Certified correlations of the spin-(½, 1) Heisenberg ladder with unequal legs

Each cell n ∈ ℤ has spins aₙ and bₙ of lengths ½ and 1 (ħ = 1), and

H = Σₙ [aₙ·aₙ₊₁ + 0.5 bₙ·bₙ₊₁ + 1.5 aₙ·bₙ].

Bound the mean of O = aₙ·aₙ₊₁, averaged over n, in every ground state, and then other correlations.

Bounds are rounded outwards (lower ones down, upper ones up). Widths come from the printed bounds.

The spectrum of O runs from −0.75 to 0.25. A matrix-product state of bond dimension χ = 48 has energy at most U = −2.1286 per cell. A ground state of H is a trial state for H + tΣₙO, so if that operator's energy is at least L(t), then t⟨O⟩ ≥ L(t) − U.

For t = 2, that operator is the sum of the translates of

K = 1.55 a₂·a₃ + 1.45 a₃·a₄ + 0.25 b₁·b₂ + 0.25 b₂·b₃ + 0.35 a₂·b₂ + 1.15 a₃·b₃.

The lowest sectors of K begin at −2.673 for total spin ½, −2.908 for 3/2 and −2.286 for 5/2. So ⟨O⟩ ≥ (−2.908 + 2.1286)/2 ≥ −0.390.

For t = −1, take

K = 0.24 b₁·b₂ + 0.26 b₂·b₃ + 1.14 a₂·b₂ + 0.36 a₃·b₃.

The lowest sectors of K begin at −1.752 for total spin 0, −2.007 for 1 and −1.551 for 2. So ⟨O⟩ ≤ (−2.007 + 2.1286)/(−1) ≤ −0.121.

Averaged over translations, any state's density matrix on the consecutive sites a₁, b₁, a₂, b₂, a₃, b₃, a₄, b₄, a₅ (written a₁…a₅) has equal marginals on its first and last seven spins. Minimizing the energy over all such matrices, at round values of t picked with hindsight from the optimization below, gives:

t | L(t) | ⟨O⟩
−2 | −1.899 | ≤ −0.114
−1 | −1.975 | ≤ −0.153
−0.5 | −2.058 | ≤ −0.141
0.5 | −2.306 | ≥ −0.355
1 | −2.460 | ≥ −0.332
2 | −2.809 | ≥ −0.341

With t optimized for each side, and shown rounded, the interval closes as follows. Each row rests on separate certificates, which are not printed. Widths are fractions of the operator's spectral range.

best cluster tried of each length, by L(0) | L(0) | best t (lower, upper) | ⟨O⟩ | width | time
a₁…b₂ | −2.50001 | 4.35, −1.9 | −0.712 to −0.011 | 70% | 0.2 s
b₁…b₃ | −2.226 | 0.896, −1.18 | −0.529 to −0.124 | 41% | 0.09 s
b₁…a₄ | −2.204 | 1.57, −1.1 | −0.369 to −0.128 | 24% | 0.1 s
a₁…a₄ | −2.190 | 1.366, −1.01 | −0.355 to −0.139 | 22% | 0.1 s
a₁…b₄ | −2.190 | 1.365, −1.01 | −0.355 to −0.139 | 22% | 0.4 s
a₁…a₅ | −2.170 | 1.1, −0.838 | −0.332 to −0.156 | 18% | 4 s

Without any U, a₁…a₅ allows −0.468 to 0.25; with U = −1.49999 (χ = 1), −0.462 to 0.132; with U = −1.972 (χ = 2), −0.405 to −0.037; with U = −2.099 (χ = 4), −0.354 to −0.125; with U = −2.1236 (χ = 8), −0.336 to −0.150.

The same method bounds other means. The last two columns, from the density matrix that gives L(0) and from the trial state, are uncertified.

operator | spectral range | proved on a₁…a₅ | width | at L(0) | trial state
aₙ·aₙ₊₁ | 1 | −0.332 to −0.156 | 18% | −0.249 | −0.238
bₙ·bₙ₊₁ | 3 | −1.293 to −1.035 | 8.6% | −1.182 | −1.111
aₙ·bₙ | 1.5 | −0.966 to −0.767 | 13% | −0.886 | −0.890
bₙ·aₙ₊₁ | 1.5 | 0.339 to 0.476 | 9.1% | 0.424 | 0.403
bₙ·aₙ₊₂ | 1.5 | −0.501 to −0.161 | 23% | −0.347 | −0.273
aₙ·aₙ₊₂ | 1 | 0.052 to 0.215 | 16% | 0.149 | 0.117
bₙ·bₙ₊₂ | 3 | 0.475 to 0.916 | 15% | 0.750 | 0.615
bₙ·aₙ₊₃ | 1.5 | 0.092 to 0.450 | 24% | 0.345 | 0.197
aₙ·aₙ₊₃ | 1 | −0.265 to −0.012 | 25% | −0.158 | −0.083

These averages over n have consequences. The spins bₙ and bₙ₊₁ are entangled for at least some n, as −1.035 < −1, the limit for separable states. The spins aₙ and bₙ are entangled for at least some n, as −0.767 < −0.5.